Freezing one spin at a time: a lower bound for a C₁₀H₁₀ dianion with one square in the Hubbard model

The neutral parent is C₁₀H₁₀, with the SMILES C=CC(C=C)=CC1=CC=C1. Its 10 carbons, numbered in that order, have one π orbital each, and the 10 bonds are 1–2–3–4–5, 6–7–8–9–10, 3–6 and 7–10. The Hamiltonian is H = −t Σ hᵢⱼ + U Σ nᵢ↑nᵢ↓, where hᵢⱼ = Σσ (c†ᵢσ cⱼσ + h.c.) hops along a bond. Here t = 1 and U = 2, so energies are in units of t.

We bound E₀, the lowest energy of this finite lattice model with 12 π electrons, from below using only 10×10 matrices.

Bounds are rounded outwards (lower ones down, upper ones up), unless marked “about”. Gaps and percentages come from the printed numbers.

The Hückel levels are ±2.236, ±1.848, ±1, ±0.765 and 0 (twice), so 12 free electrons close a shell below a gap of 0.765. Minimizing the one-body part and the interaction separately gives about −7.70. From above, the best determinant found gives −4.374 and a Lanczos vector of spin 0 over 44,100 determinants gives E₀ ≤ −5.019, a correlation energy of 0.645.

Every multiplet has a state with six electrons of each spin. Write H = H↑ + H↓, where H↑ has the up spins' one-body terms and half of the interaction. The down electrons don't move in H↑ (a Falicov–Kimball model), so its minimum is found by freezing them on six atoms, raising those by 1, and filling the lowest six levels. H↓ has the same minimum. There are 210 patterns, in 94 symmetry classes, and all were bounded in interval arithmetic in <0.01 s. These are the lowest eight and the highest two. A bond is cut if just one of its ends holds a frozen electron.

frozen on | equivalent patterns | bonds cut | moving electrons there | energy ≥
{2, 3, 4, 6, 7, 9} | 1 | 6 | 2.76 | −2.8474
{1, 2, 4, 6, 7, 9} | 2 | 8 | 2.83 | −2.8042
{1, 2, 3, 4, 6, 9} | 2 | 4 | 2.85 | −2.7838
{1, 2, 3, 4, 7, 9} | 2 | 7 | 2.81 | −2.7568
{2, 4, 6, 7, 8, 9} | 2 | 7 | 2.82 | −2.7508
{2, 3, 4, 6, 7, 8} | 2 | 4 | 2.78 | −2.7508
{1, 2, 3, 4, 6, 7} | 2 | 3 | 2.90 | −2.7498
{1, 3, 4, 6, 7, 9} | 2 | 7 | 2.85 | −2.7398
{1, 2, 3, 8, 9, 10} | 2 | 4 | not unique | −2.2301
{3, 6, 7, 8, 9, 10} | 1 | 2 | not unique | −2.2133

With {2, 3, 4, 6, 7, 9} frozen, the filled levels are −1.666, −1.109, −0.618, −0.128, 0 and 0.674, and the next is 1.595. Before rounding, the filled levels add up to the table's first energy, so E₀ ≥ 2×(−2.8474) = −5.6948. That closes 75% of the distance from −7.70 to the upper bound and leaves 105% of the correlation energy.

Nothing yet makes the frozen and the moving electrons share one density, as the two spins do at Sᶻ = 0 in any multiplet. Adding Σ wᵢ(nᵢ↑ − nᵢ↓) to H↑ and subtracting it from H↓ leaves H unchanged, and keeps the halves mirror images. A moving electron now pays wᵢ and a frozen one −wᵢ. The table gives mean densities per spin and atom for the pattern above, each rounded on its own, and tuned values of w, with w₁ = 0.

equivalent atoms | frozen | moving | trial state | w
1, 5 | 0 | 0.81 | 0.57 | 0
2, 4 | 1 | 0.37 | 0.53 | −0.08
3 | 1 | 0.57 | 0.60 | −0.04
6 | 1 | 0.49 | 0.54 | −0.07
7 | 1 | 0.52 | 0.59 | −0.03
8, 10 | 0 | 0.81 | 0.73 | 0.13
9 | 1 | 0.43 | 0.61 | 0.03

lowest patterns now | bonds cut | filled levels' sum ≥ | Σw over the pattern | energy ≥
{1, 3, 4, 7, 8, 9} | 7 | −2.5630 | 0.01 | −2.5730
{2, 3, 4, 7, 8, 9} | 6 | −2.6410 | −0.07 | −2.5710
{1, 3, 5, 6, 8, 10} | 9 | −2.4201 | 0.15 | −2.5701
{1, 4, 6, 7, 8, 9} | 6 | −2.5885 | −0.02 | −2.5685
{2, 4, 6, 7, 8, 9} | 7 | −2.6684 | −0.1 | −2.5684
{1, 2, 4, 7, 8, 9} | 6 | −2.5981 | −0.03 | −2.5681

So E₀ ≥ 2×(−2.5730) = −5.1460, and the gap shrinks by 81%, to 20% of the correlation energy. For other U and electron numbers N the same steps give:

U | N | a lowest pattern at w = 0 | bonds cut | E₀ ≥ | with tuned w | E₀ ≤ (determinant)
−4 | 12 | {1, 3, 5, 6, 8, 10} | 9 | −30.101 | −29.793 | −28.199
0.5 | 12 | {2, 3, 4, 6, 7, 9} | 6 | −10.091 | −9.924 | −9.862
4 | 12 | {2, 3, 4, 6, 7, 9} | 6 | −0.509 | 0.125 | 1.968
8 | 12 | {2, 3, 4, 6, 7, 8} | 4 | 8.574 | 9.167 | 11.502
16 | 12 | {3, 6, 7, 8, 9, 10} | 2 | 25.071 | 25.664 | 27.858
2 | 10 | {1, 3, 5, 7, 9} | 10 | −8.476 | −8.476 | −7.281
2 | 14 | {1, 2, 3, 4, 5, 7, 8} | 4 | −1.267 | −1.048 | −0.416